Bounds from concavity in the Hubbard model on the square lattice at n = 2/3

Spin-½ electrons move on an infinite two-dimensional lattice. The bond vectors, in the lattice basis, are (1,0), (0,1). Each site has four bonds.

  H = −Σ_bonds t T_ij + Σ_sites U d_i,

with T_ij = Σ_σ (c†_iσ c_jσ + h.c.), n_i = n_i↑ + n_i↓ and d_i = n_i↑ n_i↓. Here t = 1 and U = 2. There are n = 2/3 electrons per site, and e is the ground-state energy per site. What do energy bounds at other values of U prove about w = ⟨∂H/∂U⟩ per site, in any ground state at U = 2?

Bounds on e and w are rounded outwards (lower ones down, upper ones up), and a tiny safety margin can shift even round values. Gaps come from the printed numbers.

Here w = ⟨d_i⟩, averaged over equivalent terms. The ground state at U = 2 is a trial state at any other U, so e(U) ≤ e(2) + (U − 2)w. A lower bound at a larger U therefore limits w from below, and one at a smaller U from above.

Lower bounds come from Anderson's argument. In a symmetry-averaged state equivalent terms have equal means, so one cell of H − μ Σ n_i has the same mean as any cluster operator h with the same total coefficient for each type of term. That mean is at least the lowest level of h over all particle numbers. The coefficients are optimized on the sites 00 01 10 11, and then on 01 02 10 11 12 13 21 22, there with T_ij and S_i·S_j allowed on further pairs (S_i the spin at i), in 6 s a point. Sites are named by position, so 10 is the site at (1,0). Upper bounds are from mean-field states or strips in matrix-product states of bond dimension up to 64. The gap between the two is given relative to the energy that the upper bound gains over uncorrelated sites, filled at random so as to minimize just the on-site terms. These have energy 0.

At U = 2, with sites numbered from 1 as listed, the coefficients on four sites, at μ = 0.444, round to
  h = −2(T_12 + T_13 + T_24 + T_34)/4 + 2(d_1 + d_2 + d_3 + d_4)/4 − 0.444(n_1 + n_2 + n_3 + n_4)/4.
With 0, 1, 2, … electrons the lowest levels are about 0.00, −1.11, −2.115, −2.110, −2.114, −1.83, −1.56, −0.28, 1.11. The proved minimum gives e ≥ −2.1147 + 0.444 × 2/3 ≥ −1.819.

At U = 4, the coefficients on four sites, at μ = 0.8, round to
  h = −2(T_12 + T_13 + T_24 + T_34)/4 + 4(d_1 + d_2 + d_3 + d_4)/4 − 0.8(n_1 + n_2 + n_3 + n_4)/4.
The levels are about 0.00, −1.20, −2.214, −2.205, −2.214, −1.60, −1.01, 0.60, 2.40. The proved minimum gives e ≥ −2.2143 + 0.8 × 2/3 ≥ −1.681.

The table's other lower bounds, including all those on 8 sites, come from separate certificates that are not shown. Unless stated otherwise, what follows uses the better lower bound in each row.
U | lower bound, 4 sites | lower bound, 8 sites | upper bound | gap
0 | −2.001 | −1.708 | – | –
0.5 | −1.950 | −1.655 | – | –
1 | −1.903 | −1.608 | −1.388 | 16%
1.5 | −1.860 | −1.565 | – | –
2 | −1.819 | −1.527 | −1.277 | 20%
3 | −1.745 | −1.460 | – | –
4 | −1.681 | −1.406 | −1.055 | 33%
6 | −1.574 | −1.321 | – | –
8 | −1.491 | −1.260 | – | –

The chords from U = 2 are:
  to 0: w ≤ (−1.277 + 1.708)/2 ≤ 0.216
  to 0.5: w ≤ (−1.277 + 1.655)/1.5 ≤ 0.252
  to 1: w ≤ (−1.277 + 1.608) ≤ 0.331
  to 1.5: w ≤ (−1.277 + 1.565)/0.5 ≤ 0.576
  to 3: w ≥ (−1.460 + 1.277) ≥ −0.183
  to 4: w ≥ (−1.406 + 1.277)/2 ≥ −0.065
  to 6: w ≥ (−1.321 + 1.277)/4 ≥ −0.011
  to 8: w ≥ (−1.260 + 1.277)/6 ≥ 0.002
So 0.002 ≤ w ≤ 0.216, from U = 8 and 0. The trial state has 0.111 (uncertified). With four sites the range is −0.036 to 0.362. The short chord to 3 is not the best, and over so small a step the gap 0.25 amounts to 0.25 in w.

At U = 1 the best chords go to 8 and 0: w ≥ (−1.260 + 1.388)/7 ≥ 0.018 and w ≤ (−1.388 + 1.708) ≤ 0.320, against 0.111 in the trial state.
At U = 4 the best chords go to 8 and 0: w ≥ (−1.260 + 1.055)/4 ≥ −0.052 and w ≤ (−1.055 + 1.708)/4 ≤ 0.164, against 0.111 in the trial state.
These two ranges overlap, so they do not prove that w changes at all. Concavity also fills in the table: e(2.5) is at least the average of −1.527 and −1.460, so at least −1.494, and at most −1.277 + 0.5 × (0.216) ≤ −1.169.